Sturmian bounds for He₂H₂⁵⁺ as an evenly spaced chain

Nuclei 1–4, of charges 1, 2, 2, 1, are fixed on the z axis at 0, 1.5, 3 and 4.5. An electron in ℝ³, at distances r₁, …, r₄ from them, has H = −½Δ − 1/r₁ − 2/r₂ − 2/r₃ − 1/r₄ in atomic units. We enclose its ground energy E.

Bounds are rounded outwards (lower ones down, upper ones up), and the ratios Mv/v up for E's lower bound and down for its upper one. Gaps and percentages of −E come from the printed bounds.

The point group D∞h makes the sites within {1,4} and {2,3} equivalent. The table gives the distances Rᵢⱼ, the potential of the other charges Zⱼ, and ⟨H⟩ (rounded up) in each nucleus's own 1s orbital. Distances, overlaps and matrices are shown rounded, but used unrounded.
site | to 1 | to 2 | to 3 | to 4 | Σ Zⱼ/Rᵢⱼ | 1s energy
1 | 0 | 1.5 | 3 | 4.5 | 2.22 | −2.54
2 | 1.5 | 0 | 1.5 | 3 | 2.33 | −4.31
Site 2 gives E ≤ −4.31, and merging all 6 units of charge gives E ≥ −18.

In the inner product of −½Δ + k²/2, k/rᵢ = Σₙ Pᵢₙ/n, where Pᵢₙ projects on the n² Sturmians of shell n about site i (hydrogen orbitals, all with exponent k). So H ≥ −k²/2 exactly when K = Σ ZᵢPᵢₙ/n is at most k (Birman–Schwinger). Past shell N, replacing 1/n by 1/(N+1) raises K and gives a lower bound on E, while replacing it by 0 gives an upper bound. As Σₙ Pᵢₙ = 1, either leaves a finite matrix.

For N = 1, K ≤ 3 + ½Σ ZᵢPᵢ₁, and that sum's nonzero eigenvalues are those of Mᵢⱼ = S(Rᵢⱼ)Zⱼ, with the overlap S(R) = (1+kR)e^(−kR). For a positive v, the top one lies between the least and greatest (Mv)ᵢ/vᵢ (Collatz–Wielandt). At k = 4.1, S(1.5) = 0.015 and the rest are under 0.0005. Here are M, with its columns summed over equivalent sites, and a v:
M | 1,4 | 2,3 | v | Mv/v
1 | 1.000 | 0.031 | 1 | 1.031
2 | 0.015 | 2.031 | 1 | 2.046
So K ≤ 3 + 2.046/2 ≤ 4.1, and E ≥ −8.405.
For the upper bound, K ≥ Σ ZᵢPᵢ₁. At k = 2.3, S(1.5) = 0.141, S(3) = 0.0080 and the rest are under 0.0005. Here are M, with its columns summed over equivalent sites, and a v:
M | 1,4 | 2,3 | v | Mv/v
1 | 1.000 | 0.298 | 1 | 2.492
2 | 0.149 | 2.283 | 5 | 2.312
So K reaches 2.312 ≥ 2.3, and E ≤ −2.645.

For N = 2, K ≤ 2 + Σ Zᵢ(2Pᵢ₁/3 + Pᵢ₂/6). The ground state is positive, hence symmetric, which leaves 6 functions: the 1s, the 2s and the 2p that points away from the centroid, each summed over equivalent sites and divided by the root of their number. With w = kR, overlaps along a bond are e^(−w) times −2w²/3 (1s, 2s), 1+w−2w²/3+w³/3 (2s, 2s), 2w(1+w)/3 (1s, facing 2p), w(1+w−w²)/3 (2s, facing 2p), 1+w−w³/3 (parallel 2pσ) and 1+w+w²/3 (2pπ). At k = 3.45, let G be the Gram matrix, and d be 3.45 − 2 divided by 2Zᵢ/3 or Zᵢ/6. Then G ≤ diag(d) proves K ≤ k.
G | 1s on 1,4 | 2s on 1,4 | 2p on 1,4 | 1s on 2,3 | 2s on 2,3 | 2p on 2,3 | d
1s on 1,4 | 1.000 | −3×10⁻⁵ | −3×10⁻⁵ | 0.035 | −0.103 | 0.118 | 2.175
2s on 1,4 | −3×10⁻⁵ | 1.000 | 0.0002 | −0.103 | 0.205 | −0.190 | 8.7
2p on 1,4 | −3×10⁻⁵ | 0.0002 | 1.000 | −0.123 | 0.212 | −0.215 | 8.7
1s on 2,3 | 0.035 | −0.103 | −0.123 | 1.035 | −0.101 | −0.120 | 1.0875
2s on 2,3 | −0.103 | 0.205 | 0.212 | −0.101 | 1.195 | 0.201 | 4.35
2p on 2,3 | 0.118 | −0.190 | −0.215 | −0.120 | 0.201 | 1.226 | 4.35
diag(d) − G has the positive pivots 1.17, 7.70, 7.70, 0.0482, 2.88 and 2.78, so E ≥ −5.95125.

More shells, with k tuned, give these bounds in interval arithmetic. Only functions invariant under D∞h are needed, as the ground state is positive.
N | functions | tail 6/(N+1) | lower | upper | gap/(−E) | time
1 | 2 | 3 | −8.07 | −2.67 | 117% | 20 ms
2 | 6 | 2 | −5.79 | −3.24 | 55% | 20 ms
3 | 12 | 3/2 | −5.06 | −3.84 | 27% | 20 ms
4 | 20 | 6/5 | −4.82 | −4.19 | 14% | 20 ms
6 | 42 | 6/7 | −4.68 | −4.47 | 4.6% | 30 ms
8 | 72 | 2/3 | −4.635 | −4.545 | 2.0% | 30 ms
12 | 156 | 6/13 | −4.613 | −4.582 | 0.67% | 60 ms
16 | 272 | 6/17 | −4.607 | −4.592 | 0.33% | 0.1 s
20 | 420 | 2/7 | −4.6045 | −4.5967 | 0.17% | 0.3 s
From N = 12 to 20 the gap falls like N^−2.7. The upper bound passes site 2's −4.31 by N = 6. An uncertified Ritz calculation in 226 Gaussians gives −4.6014.

A cut only misprices the weight beyond it. Here, uncertified, are the N = 20 trial state's weights ⟨Pᵢₙ⟩ in percent, the Gaussians' ⟨1/rᵢ⟩ = −∂E/∂Zᵢ, and the same derivative of the N = 2 lower bound.
site | n=1 | 2 | 3 | 4 | 5 | 6 | n>6 | ⟨1/rᵢ⟩ | at N=2
1 | 0.7 | 4.6 | 15.9 | 24.5 | 19.1 | 11.3 | 23.9 | 0.484 | 1.05
2 | 46.3 | 18.1 | 15.9 | 9.9 | 3.6 | 1.8 | 4.4 | 1.39 | 2.11
So ⟨−½Δ⟩ ≈ −4.601 + 2×0.484 + 4×1.39 ≈ 1.9. Cutting only some sites from 20 shells to 2 drops the lower bound from −4.605 to −5.224 for {1,4} (13% of −E) and −4.920 for {2,3} (6.9%).

Multiplying every length by t, at N = 20, with the nuclear repulsion U ≥ 6.888/t:
t | E | gap/(−E) | E + U at least
0.25 | [−9.8087, −9.8070] | 0.017% | 17.7
0.5 | [−6.8710, −6.8679] | 0.045% | 6.90
0.75 | [−5.4466, −5.4415] | 0.094% | 3.73
1 | [−4.6045, −4.5967] | 0.17% | 2.28
1.25 | [−4.057, −4.044] | 0.32% | 1.45
1.5 | [−3.681, −3.662] | 0.52% | 0.911
2 | [−3.221, −3.187] | 1.1% | 0.223
E rises with t (Lieb–Simon), so each row's lower bound holds out to the next, starting from −18 at t = 0. That keeps E + U above He⁺'s −2 for all t ≤ 2.